A particle in a polyiamond of 33 triangles

▲A ▼B ▲C ▼D ·· ·· ▲E ··
▼F ▲G ▼H ▲I ▼J ▲K ▼L ▲M
▲N ▼O ▲P ▼Q ▲R ▼S ▲T ▼U
▼V ▲W ▼X ▲Y ▼Z ▲a ▼b ▲c
·· ·· ·· ▼d ▲e ▼f ▲g ··

These equilateral triangles of side 1 are joined along their common edges. Bound the lowest eigenvalue λ₁ of the continuum −∇² with hard walls. Then enclose the next levels.

Bounds are rounded outwards (lower ones down, upper ones up), and the tabulated levels μ are rounded down. Gaps and ratios come from the printed bounds.

The area is 33√3/4, so Faber–Krahn gives λ₁ ≥ 1.271. Along the three lattice directions, chord lengths ℓ are at most (5, 4, 4) in G, H, O, R, Y, Z and a; (5, 4, 3) in I, P, Q and X; (4, 4, 3) in K, S, T and b. Each chord costs at least π²/ℓ², |∇ψ|² is 2/3 of the three squared derivatives' sum, and no triangle, listed or not, has a smaller Σ1/ℓ² than the first, so λ₁ ≥ (2π²/3)(1/25 + 1/16 + 1/16) ≥ 1.085.

Crouzeix–Raviart functions are linear on each triangle and match only at edge midpoints. Their lowest level μ obeys μu = 16u − 4s, where s sums u over the other edges of an edge's two triangles. By Collatz–Wielandt, the largest s/u for any positive u on the 40 inner edges bounds μ from below:

edge | u | s | s/u ≤
AB | 9 | 12 + 19 = 31 | 3.445
AF | 12 | 9 + 32 = 41 | 3.417
BC | 19 | 9 + 17 + 42 = 68 | 3.579
CD | 17 | 19 + 42 = 61 | 3.589
CH | 42 | 19 + 17 + 52 + 62 = 150 | 3.572
EL | 17 | 40 + 20 = 60 | 3.530
FG | 32 | 12 + 52 + 52 = 116 | 3.625
GH | 52 | 42 + 32 + 52 + 62 = 188 | 3.616
GO | 52 | 32 + 52 + 37 + 68 = 189 | 3.635
HI | 62 | 42 + 52 + 51 + 81 = 226 | 3.646
IJ | 51 | 62 + 81 + 43 = 186 | 3.648
IQ | 81 | 62 + 51 + 87 + 95 = 295 | 3.642
JK | 43 | 51 + 40 + 65 = 156 | 3.628
KL | 40 | 17 + 43 + 65 + 20 = 145 | 3.625
KS | 65 | 43 + 40 + 87 + 66 = 236 | 3.631
LM | 20 | 17 + 40 + 16 = 73 | 3.650
MU | 16 | 20 + 37 = 57 | 3.563
NO | 37 | 52 + 15 + 68 = 135 | 3.649
NV | 15 | 37 + 16 = 53 | 3.534
OP | 68 | 52 + 37 + 87 + 72 = 248 | 3.648
PQ | 87 | 81 + 68 + 72 + 95 = 316 | 3.633
PX | 72 | 68 + 87 + 42 + 64 = 261 | 3.625
QR | 95 | 81 + 87 + 87 + 91 = 346 | 3.643
RS | 87 | 65 + 95 + 91 + 66 = 317 | 3.644
RZ | 91 | 95 + 87 + 75 + 74 = 331 | 3.638
ST | 66 | 65 + 87 + 37 + 52 = 241 | 3.652
TU | 37 | 16 + 66 + 52 = 134 | 3.622
Tb | 52 | 66 + 37 + 56 + 30 = 189 | 3.635
VW | 16 | 15 + 42 = 57 | 3.563
WX | 42 | 72 + 16 + 64 = 152 | 3.620
XY | 64 | 72 + 42 + 75 + 44 = 233 | 3.641
YZ | 75 | 91 + 64 + 44 + 74 = 273 | 3.640
Yd | 44 | 64 + 75 + 19 = 158 | 3.591
Za | 74 | 91 + 75 + 56 + 48 = 270 | 3.649
ab | 56 | 52 + 74 + 48 + 30 = 204 | 3.643
af | 48 | 74 + 56 + 24 + 20 = 174 | 3.625
bc | 30 | 52 + 56 = 108 | 3.600
de | 19 | 44 + 24 = 68 | 3.579
ef | 24 | 48 + 19 + 20 = 87 | 3.625
fg | 20 | 48 + 24 = 72 | 3.600

So μ ≥ 16 − 4×241/66 = 46/33, from ST. Liu's bound 1/λ₁ ≤ 1/μ + (0.1893h)² allows for what such functions miss on triangles of side h. With h = 1 it gives λ₁ ≥ 1.327. From above, take a continuous piecewise linear ψ with these values on the lattice with h = 1/2, where dots lie on the wall:

     ·   ·   ·   ·   ·       ·
   ·   2   2   1   ·       ·   ·
 ·   2   4   5   ·   ·   ·   2   ·
   ·   4   8   9   9   8   6   4   ·
     ·   8  13  15  15  12   8   3   ·
   ·   6  12  16  18  17  12   6   ·
 ·   3   8  13  17  17  14   8   ·
   ·   3   7  11  14  13   8   3   ·
     ·   ·   ·   7   9   7   ·   ·   ·
               ·   4   4   2   ·
                 ·   ·   ·   ·   ·

With Σψ² = 4457 and Σψψ′ = 11917 over neighbouring pairs, λ₁ ≤ 32(13371 − 11917)/(13371 + 11917) ≤ 1.840. On finer meshes, the same two methods give:

h | edges | μ | lower | upper | gap/upper | time
1/2 | 179 | 1.608 | 1.585 | 1.830 | 13% | 20 ms
1/4 | 754 | 1.6649 | 1.658 | 1.744 | 4.9% | 30 ms
1/8 | 3092 | 1.686 | 1.684 | 1.716 | 1.9% | 80 ms
1/16 | 12520 | 1.6947 | 1.694 | 1.707 | 0.76% | 1.4 s (also bounding λ₂ to λ₉)

The finest mesh also proves λ₂ ≥ ρ = 3.51. For a normalized trial state u of energy Λ < ρ and a field σ with div σ = −Λu, let η² = ∫|σ − ∇u|². Lehmann–Goerisch gives 1/λ₁ ≤ 1/Λ + ρη²/(Λ²(ρ − Λ)).

degree | triangles | η² | lower | upper Λ | gap/upper | time
2 | 132 | 0.0213 | 1.674 | 1.7154 | 2.4% | 20 ms
4 | 132 | 0.00504 | 1.6936 | 1.7034 | 0.58% | 30 ms
2 | 260, graded | 0.0031 | 1.6969 | 1.7030 | 0.36% | 20 ms
4 | 388, graded | 2.43×10⁻⁵ | 1.700155 | 1.700203 | 0.0028% | 70 ms

With λ₆ ≥ 8.37 and five trial states of degree 4, the matrix form of the same bound gives:

level | Liu, h = 1/16 | lower | upper | upper over λ₁'s
2 | 3.515 | 3.52875 | 3.52894 | 2.08
3 | 4.478 | 4.49204 | 4.49222 | 2.64
4 | 5.725 | 5.74585 | 5.74635 | 3.38
5 | 6.989 | 7.00740 | 7.00779 | 4.12